Temple–Kato bounds from the top down for a hindered plane rotor

(a) A plane rotor has H = −d²/dθ² + V with V = −(1/2) cos θ − (1/10) cos 2θ, on 2π-periodic functions and in units of its rotational constant. E₀ < E₁ < … are its levels among states even in θ. Starting from a crude lower bound on E₂, enclose E₁ and then E₀.
(b) As in (a), with V = −cos θ − (1/10) cos 2θ.

Bounds are rounded outwards (lower ones down, upper ones up), and energy variances are rounded up. Gaps and percentages come from the rounded numbers as printed.

(a) With c = cos θ ∈ [−1, 1], V = −c²/5 − c/2 + 1/10.

Without V, level n is n². Since
  V + 3/5 = −c²/5 − c/2 + 7/10 = (1 − c)(c/5 + 7/10) ≥ 0
min–max gives E₂ ≥ 4 − 3/5 = 17/5.

Write η for a state's mean energy and σ² for its variance. For χ = −1/3 + c + c²/6, (H − 1)χ = −c⁴/30 − 17c³/60 + c²/12 + 4c/15 − 1/30. Averaging over the normalized measure, ⟨cⁿ⁺²⟩/⟨cⁿ⟩ = (n + 1)/(n + 2) and odd moments vanish, so ⟨c²⟩ = 1/2, ⟨c⁴⟩ = 3/8, ⟨c⁶⟩ = 5/16 and ⟨c⁸⟩ = 35/128. Then
  ‖χ‖² = ⟨c⁴/36 + c³/3 + 8c²/9 − 2c/3 + 1/9⟩ = 1/96 + 4/9 + 1/9 = 163/288
  (χ, (H − 1)χ) = ⟨−c⁶/180 − 29c⁵/360 − 31c⁴/120 + 2c³/9 + 7c²/30 − 11c/90 + 1/90⟩ = −1/576 − 31/320 + 7/60 + 1/90 = 7/240
  ‖(H − 1)χ‖² = ⟨c⁸/900 + 17c⁷/900 + 269c⁶/3600 − 13c⁵/200 − 511c⁴/3600 + 19c³/300 + 59c²/900 − 4c/225 + 1/900⟩ = 7/23040 + 269/11520 − 511/9600 + 59/1800 + 1/900 = 497/115200
so η₁ = 1 + (7/240)/(163/288) = 857/815 and σ₁² = (497/115200)/(163/288) − (42/815)² < 0.00497. As (H − E₁)(H − 17/5) ≥ 0, E₁ ≥ 857/815 − 0.00497/(17/5 − 857/815) > 1.04941.

Now E₁ ≥ 26/25 serves in Temple's inequality for the lowest level. For ψ = 1 + c/2 + c²/8, Hψ = −c⁴/40 − 13c³/80 + c²/16 + c/20 − 3/20. With the same moments,
  ‖ψ‖² = ⟨c⁴/64 + c³/8 + c²/2 + c + 1⟩ = 3/512 + 1/4 + 1 = 643/512
  (ψ, Hψ) = ⟨−c⁶/320 − 21c⁵/640 − 63c⁴/640 − c³/8 + 11c²/160 − c/40 − 3/20⟩ = −1/1024 − 189/5120 + 11/320 − 3/20 = −393/2560
  ‖Hψ‖² = ⟨c⁸/1600 + 13c⁷/1600 + 149c⁶/6400 − 73c⁵/3200 − 31c⁴/6400 + 11c³/200 − 13c²/800 − 3c/200 + 9/400⟩ = 7/40960 + 149/20480 − 93/51200 − 13/1600 + 9/400 = 4097/204800
so η = (−393/2560)/(643/512) = −393/3215 and σ² = (4097/204800)/(643/512) − (393/3215)² < 0.000987. Thus E₀ ≥ −393/3215 − 0.000987/(26/25 + 393/3215) > −0.12309.

Since E₀ ≤ −393/3215, also (H + 393/3215)(H − E₁) ≥ 0, and χ gives Kato's E₁ ≤ 857/815 + 0.00497/(857/815 + 393/3215) < 1.05577.

So −0.12309 ≤ E₀ ≤ −0.12223, a gap of 0.18% of the zero-point energy (0.478). Numerically (uncertified) E₀ ≈ −0.122407. On the same scale the lower bound misses it by 0.14%, and the upper by 0.037%. The interval 1.04941 ≤ E₁ ≤ 1.05577, around the numerical 1.051004, is 0.54% of the numerical spacing.

(b) With c = cos θ ∈ [−1, 1], V = −c²/5 − c + 1/10.

Without V, level n is n². Since
  V + 9/8 = −c²/5 − c + 49/40 = (1 − c)(c/5 + 6/5) + 1/40 ≥ 0
min–max gives E₂ ≥ 4 − 9/8 = 23/8.

For χ = −1/2 + c + c²/4, (H − 1)χ = −c⁴/20 − 9c³/20 − c²/8 + 3c/5 − 1/20. Averaging over the normalized measure, ⟨cⁿ⁺²⟩/⟨cⁿ⟩ = (n + 1)/(n + 2) and odd moments vanish, so ⟨c²⟩ = 1/2, ⟨c⁴⟩ = 3/8, ⟨c⁶⟩ = 5/16 and ⟨c⁸⟩ = 35/128. Then
  ‖χ‖² = ⟨c⁴/16 + c³/2 + 3c²/4 − c + 1/4⟩ = 3/128 + 3/8 + 1/4 = 83/128
  (χ, (H − 1)χ) = ⟨−c⁶/80 − 13c⁵/80 − 73c⁴/160 + c³/4 + 13c²/20 − 7c/20 + 1/40⟩ = −1/256 − 219/1280 + 13/40 + 1/40 = 7/40
  ‖(H − 1)χ‖² = ⟨c⁸/400 + 9c⁷/200 + 43c⁶/200 + 21c⁵/400 − 831c⁴/1600 − 21c³/200 + 149c²/400 − 3c/50 + 1/400⟩ = 7/10240 + 43/640 − 2493/12800 + 149/800 + 1/400 = 3167/51200
so η₁ = 1 + (7/40)/(83/128) = 527/415 and σ₁² = (3167/51200)/(83/128) − (112/415)² < 0.0226. As (H − E₁)(H − 23/8) ≥ 0, E₁ ≥ 527/415 − 0.0226/(23/8 − 527/415) > 1.25579.

Now E₁ ≥ 5/4 serves in Temple's inequality for the lowest level. For ψ = 1 + 7c/8 + c²/4, Hψ = −c⁴/20 − 17c³/40 − c²/20 − 3c/80 − 2/5. With the same moments,
  ‖ψ‖² = ⟨c⁴/16 + 7c³/16 + 81c²/64 + 7c/4 + 1⟩ = 3/128 + 81/128 + 1 = 53/32
  (ψ, Hψ) = ⟨−c⁶/80 − 3c⁵/20 − 139c⁴/320 − 153c³/320 − 117c²/640 − 31c/80 − 2/5⟩ = −1/256 − 417/2560 − 117/1280 − 2/5 = −337/512
  ‖Hψ‖² = ⟨c⁸/400 + 17c⁷/400 + 297c⁶/1600 + 37c⁵/800 + 119c⁴/1600 + 11c³/32 + 53c²/1280 + 3c/100 + 4/25⟩ = 7/10240 + 297/5120 + 357/12800 + 53/2560 + 4/25 = 2737/10240
so η = (−337/512)/(53/32) = −337/848 and σ² = (2737/10240)/(53/32) − (337/848)² < 0.00345. Thus E₀ ≥ −337/848 − 0.00345/(5/4 + 337/848) > −0.39950.

Since E₀ ≤ −337/848, also (H + 337/848)(H − E₁) ≥ 0, and χ gives Kato's E₁ ≤ 527/415 + 0.0226/(527/415 + 337/848) < 1.28344.

So −0.39950 ≤ E₀ ≤ −0.39740, a gap of 0.30% of the zero-point energy (0.702). Numerically (uncertified) E₀ ≈ −0.397794. On the same scale the lower bound misses it by 0.24%, and the upper by 0.056%. The interval 1.25579 ≤ E₁ ≤ 1.28344, around the numerical 1.265347, is 1.7% of the numerical spacing.